Moment hierarchy for a compass–Heisenberg-type model on the triangle-decorated diamond lattice, K = (1, 1), J = 0.5

Spins 1/2 with Pauli matrices σ = (X, Y, Z) sit on the infinite diamond lattice with an extra site joined to both ends of every bond. Its 3D cell has six sites (A1, A2, B1 to B4), and A2(1,0,0) is A2 shifted by (1,0,0) cells. Each cell's twelve bonds form two symmetry classes:
class 1, K₁ = 1: x-bonds A1–A2, A1–A2(1,0,0), A1–A2(0,1,0), A1–A2(0,0,−1) (original bonds, making a connected net)
class 2, K₂ = 1: y-bonds A1–B1, A1–B3(0,1,0), A2–B2(−1,0,0), A2–B4; z-bonds A1–B2, A1–B4(0,0,−1), A2–B1, A2–B3 (making a connected net)
H = Σ K σᵞᵢσᵞⱼ + J Σ σᵢ·σⱼ counts each bond once, with J = 0.5. Here γ is the bond's own axis. Bound the ground-state energy per site, e.

Bounds and proved ranges are rounded outwards (lower ends down, upper ends up). Gaps and percentages come from the printed numbers.

Let k₁, k₂ be the means of ⟨σᵞσᵞ⟩ over each class and c₁, c₂ those of ⟨σ·σ⟩ over each class. Then e = (2/3)k₁ + (4/3)k₂ + (1/3)c₁ + (2/3)c₂. A symmetry that permutes the bonds' axes permutes X, Y and Z with them, by a rotation that includes time reversal if the permutation is odd. One bond is diagonal in Bell states, with levels −2.5, −0.5, 1.5, 1.5. Term by term, e ≥ −2 × 2.5 = −5.0000.

Any state bounds e from above. These repeat a unit along the given cell vectors, perhaps with commuting or disjoint gates on top, so that interval arithmetic can evaluate them on the infinite lattice.
optimized unit | repeated by | e ≤
six unentangled spins | (1,0,0) (0,1,0) (0,0,1) | −1.3333
six spins with 12 commuting gates exp(−iθSᶻSᶻ), one a bond, in local axes | (1,0,0) (0,1,0) (0,0,1) | −1.5328
one 15-site and one 9-site cluster | (1,0,0) (1,−2,0) (0,1,2) | −1.5116
one 16-site and one 8-site cluster joined by five 4-site gates | (1,0,0) (1,−1,1) (0,2,2) | −1.5596

The matrix ⟨P†Q⟩ over any list of operators is positive semidefinite in every state. A ground state averaged over symmetries keeps its energy, so entries can be equated under translations and 16 point operations, and many vanish or coincide by spin symmetries and time reversal. Optimizing over the remaining entries, or moments, is a semidefinite program, whose dual certificate is verified in interval arithmetic. Lists are centred on A1 and B1, with 1 included, and reach is the sum of an operator's sites' distances from the centre, in bonds. For example, with A1, A2, B1, B2 as sites 0 to 3, the matrix's real part includes
P \ Q | X₀ | X₁ | X₂ | iZ₀Y₂ | iZ₀Y₃
X₀ | 1 | k₁ | ⟨X₀X₂⟩ | k₂ | ⟨Y₀Y₃⟩
X₁ | k₁ | 1 | ⟨X₀X₂⟩ | 0 | 0
X₂ | ⟨X₀X₂⟩ | ⟨X₀X₂⟩ | 1 | −⟨Y₀Y₃⟩ | 0
iZ₀Y₂ | k₂ | 0 | −⟨Y₀Y₃⟩ | 1 | ⟨Y₂Y₃⟩
iZ₀Y₃ | ⟨Y₀Y₃⟩ | 0 | 0 | ⟨Y₂Y₃⟩ | 1

rung | operators added (how many at each centre) | moments | e ≥ | relative gap to −1.5596 | uncertified k₁, k₂, c₁, c₂ | seconds
1 | X, Y, Z to reach 1 (27+9); H's own bond strings to reach 1 (24+6) | 21 | −1.9073 | 22% | −0.54, −0.52, −0.44, −1.06 | <0.1
2 | X, Y, Z to reach 3 (279+153); H's own bond strings to reach 4 (144+63) | 1172 | −1.8896 | 21% | −0.55, −0.51, −0.50, −1.02 | 1
3 | other Pauli strings on bonds to reach 2 (72+18) | 1236 | −1.7644 | 13% | −0.47, −0.46, −0.30, −1.10 | 1
4 | X, Y, Z to reach 4 (585+387); H's own bond strings to reach 5 (360+171); other Pauli strings on bonds to reach 4 (288+126) | 4198 | −1.7525 | 12% | −0.46, −0.46, −0.30, −1.10 | 30

Starting from rung 3's −1.7644, each group of operators is either dropped or extended by one shell, and the extensions' gains were used to choose rung 4:
operators | e ≥ if dropped | next reach (how many) | moments | e ≥ if extended
X, Y, Z | −1.8896 | 4 (585+387) | 1703 | −1.7554
H's own bond strings | −1.7644 | 5 (360+171) | 2740 | −1.7644
other Pauli strings on bonds | −1.8896 | 3 (216+90) | 1834 | −1.7571
Of the extensions that were run, that of X, Y, Z gains most, 0.009 or 4.4% of that rung's gap.

Rung 4 raises the −5.0000 found by hand to −1.7525, with a separate certificate that isn't printed. So −1.7525 ≤ e ≤ −1.5596, which is 0.2263 to 0.4192 below the unentangled state's −1.3333. Minimizing and maximizing a mean under rung 3 and e ≤ −1.5596 bounds it too.
symmetry-averaged mean | rung 4, uncertified | best trial state | proved range
k₁ | −0.461 | −0.478 | −0.875 to 0.075
k₂ | −0.460 | −0.416 | −0.635 to −0.227
c₁ | −0.301 | −0.237 | not run
c₂ | −1.097 | −0.910 | −1.518 to −0.372

At other values of J, rung 3 and a state with commuting gates, its repeating unit and angles chosen afresh for each row, give these bounds, beside the rung's uncertified means:
J | e ≥ | e ≤ | relative gap | k₁ | k₂ | c₁ | c₂
−0.1 | −0.9402 | −0.8454 | 11% | −0.56 | −0.47 | −0.79 | −0.04
0.1 | −1.1403 | −1.0267 | 11% | −0.56 | −0.47 | −0.33 | −0.87
0.3 | −1.4391 | −1.2738 | 13% | −0.52 | −0.46 | −0.31 | −1.03
0.7 | −2.1040 | −1.8001 | 17% | −0.41 | −0.47 | −0.30 | −1.14
0.9 | −2.4524 | −2.0732 | 18% | −0.37 | −0.47 | −0.29 | −1.17
1.3 | −3.1654 | −2.6317 | 20% | −0.31 | −0.46 | −0.28 | −1.21